A one-dimensional mixture of three Bose gases with contact repulsion

Spinless particles fill an infinite line, with ħ = 1, total density 1 and pair potentials λc δ(x − x′). We bound the ground-state energy per particle, E, at λ = 0.05, 0.1, 1 and 5.

Species | Density | Mass | c with A | c with B | c with C
A (boson) | 0.1 | 1 | 5 | 3 | 1
B (boson) | 0.7 | 2 | 3 | 4 | 1
C (boson) | 0.2 | 2 | 1 | 1 | 3

Bounds on E and e(γ) are rounded outwards (lower ones down, upper ones up). Gaps come from the printed numbers.

A Lieb–Liniger gas of density n, inverse mass μ and coupling g has the energy density μn³e(γ)/2, with γ = g/(μn). Here e rises from γ at weak coupling to π²/3, and is enclosed from its integral equation, at the unrounded γ. The lowest state of any symmetry is bosonic, so this is a lower bound for any set of species that share μ and g. Split H into such pieces, where the μ's of those that hold a species add to at most its 1/mass, and the g's of those that hold a pair to at most its λc. The pieces' energies add to a lower bound.

λ | Piece | n | μ | g | γ | e(γ) ≥ | Energy
0.05 | ABC | 1 | 0.15 | 0.05 | 0.333 | 0.25880 | 0.019410
0.05 | AB | 0.8 | 0.24 | 0.1 | 0.521 | 0.37868 | 0.023266
0.05 | A | 0.1 | 0.61 | 0.1 | 1.64 | 0.91777 | 0.000280
0.05 | B | 0.7 | 0.11 | 0.05 | 0.649 | 0.45422 | 0.008569
0.05 | C | 0.2 | 0.35 | 0.1 | 1.43 | 0.83279 | 0.001166
So E ≥ 0.05269.
0.1 | ABC | 1 | 0.16 | 0.1 | 0.625 | 0.4402 | 0.03522
0.1 | AB | 0.8 | 0.24 | 0.2 | 1.04 | 0.6593 | 0.04051
0.1 | A | 0.1 | 0.6 | 0.2 | 3.33 | 1.435 | 0.00043
0.1 | B | 0.7 | 0.1 | 0.1 | 1.43 | 0.8327 | 0.01428
0.1 | C | 0.2 | 0.34 | 0.2 | 2.94 | 1.336 | 0.00182
So E ≥ 0.0922.
1 | ABC | 1 | 0.22 | 1 | 4.55 | 1.689 | 0.1858
1 | AB | 0.8 | 0.235 | 2 | 10.6 | 2.353 | 0.1416
1 | A | 0.1 | 0.545 | 2 | 36.7 | 2.959 | 0.0008
1 | B | 0.7 | 0.045 | 1 | 31.7 | 2.913 | 0.0225
1 | C | 0.2 | 0.28 | 2 | 35.7 | 2.951 | 0.0033
So E ≥ 0.354.
5 | ABC | 1 | 0.476 | 5 | 10.5 | 2.345 | 0.5581
5 | AB | 0.8 | 0.024 | 10 | 521 | 3.264 | 0.0201
5 | A | 0.1 | 0.5 | 10 | 200 | 3.225 | 0.0008
5 | C | 0.2 | 0.024 | 10 | 2080 | 3.283 | 0.0003
So E ≥ 0.579. Unused coupling: BB 5.

From above, a group of species shares one Lieb–Liniger wavefunction, with μ averaged over its particles and g over its pairs. Groups that overlap are independent, and add the mean field λc n n′ for each two of their species. Separate domains divide the line; n is then the density inside one, and its energy is weighted by its share.

λ | Group | Domain (share) | n | μ | g | γ | e(γ) ≤ | Energy
0.05 | AB | 1 (1) | 0.8 | 9/16 | 0.18984375 | 0.422 | 0.31703 | 0.045652
0.05 | C | 1 (1) | 0.2 | 0.5 | 0.15 | 1.50 | 0.86236 | 0.001725
Mean field adds 0.008000, so E ≤ 0.05538.
0.1 | AB | 1 (1) | 0.8 | 9/16 | 0.3796875 | 0.844 | 0.5603 | 0.08068
0.1 | C | 1 (1) | 0.2 | 0.5 | 0.3 | 3.00 | 1.353 | 0.00271
Mean field adds 0.01600, so E ≤ 0.0994.
1 | AB | 1 (1) | 0.8 | 9/16 | 243/64 | 8.44 | 2.187 | 0.3149
1 | C | 1 (1) | 0.2 | 0.5 | 3 | 30.0 | 2.894 | 0.0058
Mean field adds 0.1600, so E ≤ 0.481.
5 | A | 1 (0.12) | 5/6 | 1 | 25 | 30.0 | 2.8934 | 0.1005
5 | BC | 2 (0.88) | 45/44 | 0.5 | 1180/81 | 28.5 | 2.8746 | 0.6765
So E ≤ 0.777.

Method | λ = 0.05 | λ = 0.1 | λ = 1 | λ = 5
E ≥, pieces of one species (0.02 s per λ) | 0.03740 | 0.0642 | 0.213 | 0.271
E ≥, pieces of up to two species (0.05 s) | 0.05248 | 0.0916 | 0.336 | 0.460
E ≥, pieces of up to three species (0.07 s) | 0.05269 | 0.0922 | 0.354 | 0.579
E ≤, all independent | 0.05591 | 0.1013 | 0.584 | 2.122
E ≤, one group | 0.05741 | 0.1044 | 0.497 | 0.782
E ≤, all apart | 0.07448 | 0.1329 | 0.556 | 0.797
E ≤, best grouping | 0.05538 | 0.0994 | 0.481 | 0.777
best gap/upper bound | 4.9% | 7.2% | 26% | 25%